An electron in an island with two mirror planes and 9 facets

In nm, the crystal is cut out by z ≥ 0, x + y ≤ 5, y + z ≤ 3 and y + 2z ≤ 5, with their images under sign changes of x and y. Bound the lowest eigenvalue λ of the continuum −∇² with hard walls, and the confinement energy 38.1λ/m meV for an effective mass of m = 0.067 electron masses.

Bounds are rounded outwards (lower ones down, upper ones up). Gaps, percentages and energies in meV come from the printed bounds.

facet | copies | corners | area | distance from (0, 0, 1) | copies×area/distance
z = 0 | 1 | (−2, −3, 0), (2, −3, 0), (5, 0, 0), (2, 3, 0), (−2, 3, 0), (−5, 0, 0) | 42 | 1 | 42
x + y = 5 | 4 | (5, 0, 0), (2, 3, 0), (4, 1, 2), (5, 0, 5/2) | 17√2/4 | 5√2/2 | 34/5
y + z = 3 | 2 | (−2, 3, 0), (−4, 1, 2), (4, 1, 2), (2, 3, 0) | 12√2 | √2 | 24
y + 2z = 5 | 2 | (−5, 0, 5/2), (5, 0, 5/2), (4, 1, 2), (−4, 1, 2) | 9√5/2 | 3√5/5 | 15

The volume is 14 + 85/3 + 16 + 9 = 202/3, and a ball of that volume has a lower level (Faber–Krahn), so λ ≥ 1.549. A trial state that is constant on scaled copies of the surface gives λ ≤ π²Σ(area/distance)/(3×volume) ≈ π²×87.800/(3×67.333), at most 4.290.

The section at height z has the area S = 42 − 8z − 2z² for 0 ≤ z ≤ 2 and 50 − 8z² for 2 ≤ z ≤ 5/2. By Faber–Krahn in the plane it costs at least V = (2.4048255…)²π/S, so the lowest level of −f″ + Vf is a lower bound. With each slab's least V, integrate −f″ + Vf = 2.23f downwards from f(5/2) = 0:

down to z | largest S | V ≥ | −f′/f
2.4 | 3.920 | 4.63 | 10.1
2.3 | 7.680 | 2.36 | 5.03
2.2 | 11.28 | 1.61 | 3.30
2.1 | 14.72 | 1.23 | 2.40
2 | 18.00 | 1.00 | 1.84
1.9 | 19.58 | 0.927 | 1.44
1.8 | 21.12 | 0.860 | 1.14
1.7 | 22.62 | 0.803 | 0.893
1.6 | 24.08 | 0.754 | 0.683
1.5 | 25.50 | 0.712 | 0.497
1.4 | 26.88 | 0.675 | 0.324
1.3 | 28.22 | 0.643 | 0.159
1.2 | 29.52 | 0.615 | −0.0030
1.1 | 30.78 | 0.590 | −0.168
1 | 32.00 | 0.567 | −0.341
0.9 | 33.18 | 0.547 | −0.528
0.8 | 34.32 | 0.529 | −0.739
0.7 | 35.42 | 0.512 | −0.985
0.6 | 36.48 | 0.498 | −1.29
0.5 | 37.50 | 0.484 | −1.68
0.4 | 38.48 | 0.472 | −2.23
0.3 | 39.42 | 0.460 | −3.11
0.2 | 40.32 | 0.450 | −4.78
0.1 | 41.18 | 0.441 | −9.57
0 | 42.00 | 0.432 | −264

With no node, λ ≥ 2.23. Among states even under x → −x and y → −y, Liu's Crouzeix–Raviart bound (11424 faces) puts the first two levels above 2.66 and 3.46. Given the second, Lehmann–Goerisch turns each Ritz upper bound into a lower one, here with polynomials on 80 tetrahedra:

degree | functions | lower | upper | gap/upper | time
2 | 94 | 2.60 | 3.13 | 17% | 20 ms
3 | 329 | 3.043 | 3.065 | 0.72% | 40 ms
4 | 796 | 3.0601 | 3.0628 | 0.088% | 0.1 s
6 | 2746 | 3.06218 | 3.06254 | 0.012% | 0.7 s

With 3.06218 ≤ λ ≤ 3.06254, the energy is 1741.32 to 1741.54 meV, of which Faber–Krahn proves 51% and the slices 73%. The lowest level that is odd under x → −x lies in [3.4793, 3.4824], by the same method, so it is 236.9 to 239.0 meV higher. The lowest level that is odd under y → −y lies in [5.671, 5.698], by the same method, so it is 1483 to 1499 meV higher.